The vertical singlet–triplet gap of 2-aminooxazole, by partitioning

2-Aminooxazole, C₃H₄N₂O, has the SMILES Nc1ncco1, whose order numbers its heavy atoms. It is held planar, with these (y, z) in Å: N1 (0.01, 1.96), C2 (0.09, 0.60), N3 (1.17, −0.13), C4 (0.66, −1.43), C5 (−0.69, −1.41), O6 (−1.08, −0.08), H on N1 (0.86, 2.50), H on N1 (−0.88, 2.42). The other hydrogens lie on the outer bisectors, with C–H = 1.09 Å. Ĥ is the Coulomb Hamiltonian of 8 π electrons (36 more are frozen) in 6 orbitals: π₁² π₂² π₃² π₄² of Hartree–Fock (RHF) in cc-pVDZ, and the 2 virtual π combinations closest to the STO-3G space. Its rounded integrals define a finite-basis problem, not the continuum one. Energies are in mEh, with totals counted from E(RHF) = −299.695 Eh. The Fock levels are π₁ −660 (50% on O6), π₂ −492 (55% on N1), π₃ −430 (36% on N3), π₄ −302 (37% on C5), π₅ 269 (36% on C2) and π₆ 345 (33% on C4). Percentages are uncertified weights of orbitals on atoms and, below, of vectors in excitations i → a of the RHF determinant (only the largest are listed). The active orbitals are then relaxed to minimize the mean energy of the two states below (CASSCF), and keep their names.

Bound G = E(triplet) − E(singlet) between the lowest states of each spin in these orbitals (labels in Cs), from growing sets of perturbatively selected configurations. Bounds are rounded outwards. Widths are taken from the printed bounds; other table entries, intermediate steps and diagnostics use unrounded values.

As an exception, the bounds on G come from the printed bounds on the two energies. The Ritz bound U is rounded up.

Each set starts from the heaviest configuration in its spin's lowest state, as found by an untimed diagonalization. The kept configurations give a Ritz bound U, with residual r. Replacing Ĥ's block among the others by anything smaller gives a lower bound, as a small Schur complement. Two choices are a flat floor q, and a scaled diagonal U + κ(D − U), with D each configuration's mean energy. The best q and κ are found from that whole block, and proved by Cholesky factorizations. For small r, the scaled bound is usually about U − e₂/κ, where e₂ = Σr²/(D − U) is the second-order correction.

The singlet (105 ¹A′ states) starts from RHF's occupations. Its largest second-order terms are 10.5 (π₃ π₄ → π₅ π₆), 7.11 (π₄² → π₆²) and 6.67 (π₄² → π₅²). With a residual norm of 201.27 and q = 256, the flat bound is 129.23 − √(126.77² + 201.27²) ≈ −108.7.
kept | ms | U | ‖r‖ | q | flat bound | e₂ | κ | scaled bound | state that limits κ
1 | 7 | 2.5 | 201 | 256 | −108.7 | 46.2 | 0.43 | −84.2 | 19% π₄ → π₆
3 | 5 | −7.7 | 187 | 267 | −109.9 | 40.1 | 0.49 | −82.8 | 18% π₄² → π₅²
7 | 16 | −29.5 | 133 | 268 | −82.0 | 16.3 | 0.57 | −57.6 | 23% π₂ π₄ → π₅²
15 | 4 | −40.1 | 90.7 | 356 | −60.8 | 6.67 | 0.61 | −51.2 | 16% π₃ → π₅
28 | 4 | −45.2 | 60.3 | 405 | −54.0 | 2.56 | 0.66 | −49.3 | 16% π₁ → π₆
47 | 6 | −47.48 | 30.8 | 419 | −49.80 | 0.568 | 0.69 | −48.37 | 20% π₂² π₄ → π₅² π₆
With 28 kept, the scaled bound is 1.2 under the uncertified −48.106, and the flat one 5.9. Plain U − e₂ is no bound: with 1 kept it gives −43.7, above that −48.106.

The triplet (105 ³A′ states) starts from π₄ → π₅. Left outside is a state that is 59% π₄ → π₆, too low for a useful κ. With a residual norm of 182.87 and q = 184, the flat bound is 190.21 − √(6.21² + 182.87²) ≈ 7.2.
kept | ms | U | ‖r‖ | q | flat bound | e₂ | κ | scaled bound | state that limits κ
1 | 2 | 196.5 | 183 | 184 | 7.2 | – | – | – | 59% π₄ → π₆
3 | 4 | 160.7 | 167 | 275 | 41.0 | 44.1 | 0.41 | 83.1 | 56% π₃ → π₅
7 | 3 | 139.7 | 141 | 414 | 78.0 | 21.2 | 0.52 | 100.6 | 26% π₄² → π₅ π₆
16 | 3 | 129.0 | 112 | 449 | 90.0 | 12.1 | 0.59 | 107.0 | 24% π₄² → π₅ π₆
29 | 4 | 122.6 | 88.0 | 488 | 99.4 | 6.84 | 0.66 | 111.3 | 24% π₁ → π₅
47 | 5 | 117.8 | 56.7 | 499 | 107.6 | 2.59 | 0.70 | 113.6 | 32% π₁ → π₅
With 29 kept, the scaled bound is 3.4 under the uncertified 114.674, and the flat one 15. Plain U − e₂ is no bound: with 3 kept it gives 116.6, above that 114.674. Ignoring the signs outside the kept 29, as Gershgorin's discs do, would cut κ from 0.66 to −0.03.

Row by row, with the better lower bound, G lies in [4.7, 280.7], [90.8, 243.5], [130.1, 197.3], [147.1, 180.2], [156.5, 171.9] and [161.08, 166.17]. The last is [4.38, 4.53] eV, with a width of 3.1% of the uncertified |G| = 162.8 mEh. In this space the singlet is lower, as row 1 is the first to show.

Varying N1–C2 (moving its two sides rigidly), with new orbitals and about 45% kept:
N1–C2 | singlet | energy | triplet | energy | G
1.20 Å | ¹A′, 94% RHF's occupations | [−18.53, −17.97] | ³A′, 75% π₄ → π₅ | [142.6, 144.2] | [160.57, 162.73]
1.36 Å | ¹A′, 93% RHF's occupations | [−48.37, −47.48] | ³A′, 70% π₄ → π₅ | [113.6, 117.8] | [161.08, 166.17]
1.50 Å | ¹A′, 93% RHF's occupations | [−32.0, −30.8] | ³A′, 69% π₄ → π₅ | [130.0, 134.5] | [160.8, 166.5]
1.60 Å | ¹A′, 93% RHF's occupations | [−9.6, −8.3] | ³A′, 69% π₄ → π₅ | [152.0, 158.7] | [160.3, 168.3]